The one-dimensional soft-Coulomb model of H₅⁺

Four electrons on a continuous line repel by w(r) = 1/√(r² + 0.25), in atomic units. Fixed nuclei of charges 1, 1, 1, 1 and 1 at x = −4.25, −2.75, −0.25, 2.25 and 4.25 attract each with v(x) = −1/√((x + 4.25)² + 0.25) − 1/√((x + 2.75)² + 0.25) − 1/√((x + 0.25)² + 0.25) − 1/√((x − 2.25)² + 0.25) − 1/√((x − 4.25)² + 0.25). E is the lowest singlet, and E′ the lowest triplet. Nuclear repulsion is not included.

Bounds, including those on v and orbital energies, are rounded outwards (lower ones down, upper ones up). Gaps come from the printed numbers.

Cutting the line at ±10 with Neumann conditions can only lower E, and v ≥ −0.565 outside. With one, two, three or four electrons out there, their repulsion dropped and the rest bounded as below, the energy is at least −6.987 − 0.565 = −7.552, −5.170 − 2 × 0.565 = −6.300, −2.777 − 3 × 0.565 = −4.472 or −4 × 0.565 = −2.260. So a lower bound for |x| < 10 holds on the whole line, up to −7.552.

At the nuclei, v(−4.25) = −2 − 1/√2.5 − 1/√16.25 − 1/√42.5 − 1/√72.5 = −3.151, v(−2.75) = −1/√2.5 − 2 − 1/√6.5 − 1/√25.25 − 1/√49.25 = −3.366, v(−0.25) = −1/√16.25 − 1/√6.5 − 2 − 1/√6.5 − 1/√20.5 = −3.253, v(2.25) = −1/√42.5 − 1/√25.25 − 1/√6.5 − 2 − 1/√4.25 = −3.230 and v(4.25) = −1/√72.5 − 1/√49.25 − 1/√20.5 − 1/√4.25 − 2 = −2.966. Inside the cuts, orbitals 1 to 5 have energies of at least −2.777, −2.608, −2.415, −2.040, −1.886. Dropping w gives E ≥ −2 × 2.777 − 2 × 2.608 = −10.770.

A preliminary trial state gives E ≤ −8.24. Bazley's inequality w ≥ P[P(w + c)⁻¹P]⁻¹P − c holds for any projection P and shift c > 0. If P keeps the orbital products with energy under the cutoff −8.24 + 6c, all others stay at or above −8.24, and a finite matrix gives the bound. Projected singly, the pairs in the orbitals (1,1,2,2), even or odd under exchange, would trade means for harmonic means:
pair | number | ⟨w⟩ | 1/⟨1/(w + 0.02)⟩ − 0.02
(1,1) even | 1 | 0.996 | 0.683
(1,2) odd | 3 | 0.339 − 0.089 ≈ 0.250 | 0.213
(1,2) even | 1 | 0.339 + 0.089 ≈ 0.428 | 0.249
(2,2) even | 1 | 0.778 | 0.456
First order is about −10.770 + 0.996 + 3 × 0.250 + 0.428 + 0.778 ≈ −7.818. The cutoff −8.12 keeps 128 singlets and gives −8.315. The best trial state's main configurations in the first eight orbitals have these uncertified weights.
orbitals | energy | in that matrix's lowest state | in the best trial state
(1,1,2,2) | −2 × 2.777 − 2 × 2.608 = −10.770 | 0.6016 | 0.5579
(1,1,2,3) | −2 × 2.777 − 2.608 − 2.415 = −10.577 | 0.0976 | 0.0992
(1,1,2,4) | −2 × 2.777 − 2.608 − 2.040 = −10.202 | 0.0906 | 0.0904
(1,1,2,5) | −2 × 2.777 − 2.608 − 1.886 = −10.048 | 0.0316 | 0.0321
(2,2,3,3) | −2 × 2.608 − 2 × 2.415 = −10.046 | 0.0186 | 0.0231
(1,2,2,5) | −2.777 − 2 × 2.608 − 1.886 = −9.879 | 0.0195 | 0.0188
(1,1,3,3) | −2 × 2.777 − 2 × 2.415 = −10.384 | 0.0179 | 0.0147
all others | – | 0.1226 | 0.1638

Rayleigh–Ritz with walls at ±10 gives upper bounds, and gaps are relative to w's effect, 2.50.
c | cutoff | Neumann states | lower | upper | gap | time
0.02 | −8.12 | 128 | −8.315 | −8.256 | 2.4% | 80 ms
0.2 | −7.04 | 376 | −8.294 | −8.269 | 1.0% | 0.14 s
0.5 | −5.24 | 1380 | −8.2823 | −8.2728 | 0.38% | 1.1 s
So −8.2823 ≤ E ≤ −8.2728. Removing electrons in turn (the least spin is lowest, by Lieb–Mattis) leaves H₅²⁺ in [−6.9857, −6.9839], costing 1.2871 to 1.2984, then H₅³⁺ in [−5.16928, −5.16927], costing 1.81462 to 1.81643, then H₅⁴⁺ in [−2.77672, −2.77671], costing 2.39255 to 2.39257.

The same method encloses the other state.
state | bound without w (inside the cuts) | main orbitals and weight | lower | upper | minus E
lowest triplet | −10.577 | (1,1,2,3), 62% | −8.212 | −8.194 | [0.0608, 0.0883]

Moving the five nuclei gives:
spacings | nuclear repulsion | that plus E | E′ − E
0.5, 1.5, 1.5, 1 | 5.5314 | [−5.567, −5.539] | [0.378, 0.448]
1, 2, 2, 1.5 | 3.8902 | [−5.564, −5.533] | [0.146, 0.207]
1.5, 2.5, 2.5, 2 | 2.98326 | [−5.2991, −5.2895] | [0.0608, 0.0883]
2, 3, 3, 2.5 | 2.4184 | [−5.074, −5.062] | [0.020, 0.050]
3, 4, 4, 3.5 | 1.7547 | [−4.8343, −4.8322] | [0.0002, 0.0063]